A moment hierarchy for Ni₁₀Cu₅ as a ring of 5 linked triangles

Sites 1, 3, 4, 6, 7, 9, 10, 12, 13, 15 are Ni²⁺ (s = 1); sites 2, 5, 8, 11, 14 are Cu²⁺ (s = 1/2). H = Σ J Sᵢ·Sⱼ over 20 bonds (model values, cm⁻¹):
J = 40 on 1–2, 2–3, 4–5, 5–6, 7–8, 8–9, 10–11, 11–12, 13–14, 14–15
J = 8 on 1–15, 3–4, 6–7, 9–10, 12–13
J = −4 on 1–3, 4–6, 7–9, 10–12, 13–15
It has 1,889,568 states and 10 site symmetries. Enclose its ground-state energy E₀.

Bounds are rounded outwards (lower ones down, upper ones up). Gaps and percentages come from the printed bounds.

Luttinger–Tisza. As a matrix, J + diag(μ) ⪰ 0 for μ = 35.6 on {1,3,4,6,7,9,10,12,13,15} and 130 on {2,5,8,11,14}. Then H + ½Σ μSᵢ² is a sum of squares, and E₀ ≥ −½Σ μ s(s+1) = −½(10×35.6×2 + 5×130×0.75) ≥ −599.75. With s² instead, unentangled states have ⟨H⟩ ≥ −259.25.

Or split H into solvable pieces and their symmetry images, and add up the minima. S(A) sums the spins on the sites A:
  4 S₁·S(2,15) ≥ −4×1×(3/2 + 1) = −10 [10 images]
  36 S₂·S(1,3) ≥ −36×(1/2)×(2 + 1) = −54; likewise S₅·S(4,6), S₈·S(7,9), S₁₁·S(10,12) and S₁₄·S(13,15)
  −4 S₁·S₃ ≥ −4×1×1 = −4; likewise S₄·S₆, S₇·S₉, S₁₀·S₁₂ and S₁₃·S₁₅
Pairs in several pieces get their full J: 36 + 4 = 40 on 1–2; 2×4 = 8 on 1–15 (and pairs equivalent by symmetry). So E₀ ≥ −10×10 − 5×54 − 5×4 = −390. Luttinger–Tisza's optimum would make 36 S₂·S(1,3) ≈ −88, below its minimum.

Matrix-product states of spin 1/2 keeping 10, 30 and 100 multiplets (0.8 s) certify E₀ ≤ −364.82, −364.89 and −364.89. From below, minimize ⟨H⟩ over moments that obey ⟨O†O⟩ ≥ 0 for O in a growing span of operators, and two commutator conditions that any ground state meets. Quadratics are Sᵢ·Sⱼ, Sᵢ×Sⱼ and the symmetric traceless tensors SᵢᵃSⱼᵇ (also with i = j). Gaps are relative to the best trial energy, −364.89:
  the identity and the 15 spins, which is Luttinger–Tisza with the best μ (14 moments, <0.1 s): E₀ ≥ −599.43, gap 64%
  + quadratics on the 20 bonds (100 moments, <0.1 s): E₀ ≥ −372.76, gap 2.2%
  + quadratics on 40 pairs within distance 2 (248 moments, 0.2 s): E₀ ≥ −371.15, gap 1.7%
  + quadratics on all 105 pairs (553 moments, 1 s): E₀ ≥ −369.73, gap 1.3%
  + ⟨[H, Sᵢ·Sⱼ×Sₖ]⟩ = 0 (553 moments, 1 s): E₀ ≥ −368.95, gap 1.1%
  + ⟨[O†, [H, O]]⟩ ≥ 0 (553 moments, 3 s): E₀ ≥ −368.17, gap 0.90%
  + Sᵢ(Sⱼ·Sₖ) and Sᵢ·Sⱼ×Sₖ on connected sites (1109 moments, 7 s): E₀ ≥ −367.07, gap 0.60%
So −24.472 ≤ E₀/15 ≤ −24.326. Entanglement gains at least −259.25 + 364.89 = 105.64 cm⁻¹, and the enclosure's width, 2.18, is 2.1% of that.

The quadratics gain 229.7 in reaching −369.73. That bound falls to −375.26 (2% of the gain lost) without Sᵢ·Sⱼ, falls to −378.29 (4% of the gain lost) without Sᵢ×Sⱼ and barely changes without the tensors.

Uncertified mean ⟨Sᵢ·Sⱼ⟩ in the last relaxation (trial state in brackets), for 75 of the 105 pairs:
  distance 1: −0.737 (−0.738) on 10 pairs like 1–2, 0.902 (0.912) on 5 pairs like 1–3, −1.355 (−1.285) on 5 pairs like 1–15
  distance 2: −0.824 (−0.796) on 10 pairs like 1–4, 0.372 (0.357) on 10 pairs like 1–14
  distance 3: 0.236 (0.235) on 10 pairs like 1–5, −0.522 (−0.548) on 5 pairs like 1–6
  distance 4: 0.226 (0.224) on 10 pairs like 1–7
  distance 5: −0.042 (−0.047) on 10 pairs like 1–8
The pieces' gap of 6.9% arises as the trial state's unrounded correlations give 4 S₁·S(2,15) ≈ −8.1 against −10, 36 S₂·S(1,3) ≈ −53.15 against −54 and −4 S₁·S₃ ≈ −3.65 against −4.

With ⟨H⟩ at most the trial energy, quadratics and commutators certify that in any ground state ⟨Sᵢ·Sⱼ⟩, averaged over the 5 pairs like 1–3, is in [0.808, 0.965], out of [−2, 1]. Likewise S(S+1) ≤ 3.1, so the total spin is 1/2.